Stability against breakup of charges (+2, +2, −2, −1) of masses (10, 10, 1.5, 1)

Four point charges move in continuous three-dimensional space, with H = Σ pᵢ²/2mᵢ + Σᵢ<ⱼ qᵢqⱼ/rᵢⱼ and ħ = 1. Particles 1 to 4 have charges +2, +2, −2, −1 and masses 10, 10, 1.5, 1. E is the bottom of the spectrum, at zero total momentum, with identical particles symmetric in space. Labels such as 13 name groups of particles. Is there a bound state, and by how much?

All bounds are rounded outwards (lower ones down, upper ones up), with T and the required −V rounded up. Percentages come from the printed numbers and, except the first trial function's, are rounded down.

By the HVZ theorem the continuum starts at the lowest breakup into two fragments. A trial energy proves binding only against lower bounds on those. A fragment with no attraction counts as 0, and a pair with attraction −g/r and ν = 1/mᵢ + 1/mⱼ has −g²/(2ν). Triples are bounded below by a verified local energy (Barta) or by their pairs. Upper bounds come from Gaussians or from their own breakups. Rounded outwards:
13, 23: g = 4, ν = 23/30, energy [−10.4348, −10.4347]
14, 24: g = 2, ν = 1.1, energy [−1.8182, −1.8181]
123: [−11.4193, −11.3830], at least 9.0% below its pair 13
124: [−1.8210, −1.8181], not shown to be below its pair 14
134, 234: [−10.4519, −10.4347], not shown to be below its pair 13

The breakups, up to symmetry, are:
fragments | their charges | energy
13 + 24 | 0, +1 | [−12.2530, −12.2528]
123 + 4 | +2, −1 | [−11.4193, −11.3830]
134 + 2 | −1, +2 | [−10.4519, −10.4347]
124 + 3 | +3, −2 | [−1.8210, −1.8181]
12 + 34 | +4, −3 | 0
The lowest is 13 + 24.

A first trial function is exp(−Σ aᵢⱼrᵢⱼ²), with a₁₃ = a₂₃ = 3.3, a₁₄ = a₂₄ = 0.45 and the rest zero. Its kinetic energy is (3/2)Σaν ≈ (3/2)(2 × 3.3 × 23/30 + 2 × 0.45 × 1.1) ≈ 9.08. Each ⟨1/r⟩ is √(8/(πΩ)), where Ω is the pair's resistance in a network of conductances aᵢⱼ: Ω₁₂ = 0.5333, Ω₁₃ = Ω₂₃ = 0.2848, Ω₁₄ = Ω₂₄ = 1.244, Ω₃₄ = 1.263. The potential energy is 4 × 2.185 − 8 × 2.990 − 4 × 1.431 + 2 × 1.420 ≈ −18.06. The total, about −8.98, is 27% short of −12.2530.

Sums of such Gaussians, symmetrized and with every aᵢⱼ locally optimized as a random search adds terms, under a growing cap on their widths, give in ball arithmetic the upper bounds U. Margins are relative, and rounded down.
Gaussians | U | margin below −12.2530 | seconds
1 | −10.88 | −11.3% | 0.02
3 | −12.57 | 2.58% | 0.07
8 | −13.07 | 6.66% | 0.3
20 | −13.2128 | 7.83% | 0.9
60 | −13.2395 | 8.05% | 2.3
200 | −13.2414 | 8.06% | 11

U first passes −12.2530 with three Gaussians. The system is bound, by at least 0.988. A separate splitting of H into triples gives E ≥ −14.351, so the binding energy is at most 2.10.

In the last trial state (⟨1/r⟩ is rounded so as to raise the energy, and ⟨r⟩ is uncertified):
pairs | qᵢqⱼ | ⟨1/r⟩ | ⟨r⟩ | ⟨r⟩ of the pair alone
12 | +4 | 2.0601 | 0.572 | –
13, 23 | −4 | 3.8757 | 0.416 | 0.288
14, 24 | −2 | 1.6515 | 0.875 | 0.825
34 | +2 | 1.4446 | 0.934 | –
Its potential energy is thus V ≤ −26.482, and its kinetic energy is found to be T ≤ 9.9769/m₁ + 9.9769/m₂ + 14.344/m₃ + 1.6841/m₄. For other masses the same state, best dilated, gives E ≤ −V²/(4T). That proves binding if it's below each breakup whose fragments don't have opposite charges, since a 1/r tail binds any that do. For example:
change | T | E ≤ | those breakups ≥ | verdict
m₁ × 0.8 | 13.492 | −12.994 | −12.213 (14 + 23) | bound
m₁ × 1.25 | 13.043 | −13.442 | −12.533 (13 + 24) | bound
m₃ × 0.8 | 15.633 | −11.214 | −10.390 (13 + 24) | bound
m₃ × 1.25 | 11.330 | −15.474 | −14.450 (13 + 24) | bound
m₄ × 0.8 | 13.664 | −12.831 | −11.917 (13 + 24) | bound
m₄ × 1.25 | 12.906 | −13.584 | −12.658 (13 + 24) | bound
m₁ and m₂ × 0.8 | 13.741 | −12.759 | −11.884 (13 + 24) | bound
m₁ and m₂ × 1.25 | 12.844 | −13.650 | −12.567 (13 + 24) | bound
At the original masses it's enough that −V ≥ 25.477 > √(4 × 13.243 × 12.2530). The repulsions add up to at most 11.13 and can only raise thresholds, so they could all be 9.0% stronger.

Suppose that only one level of the trial state's symmetry lay below ρ = −12.2530, which isn't proved. With the state's variance of 2.97 and ρ − U ≥ 0.988, Temple's inequality would give E ≥ −13.241444 − 2.97/0.988 ≥ −16.25, no better than −14.351. A further calculation, which weights the residual by the inverse kinetic energy (Lehmann and Goerisch), would give −13.24308. Without the hypothesis, this shows only that some level lies between that value and ρ.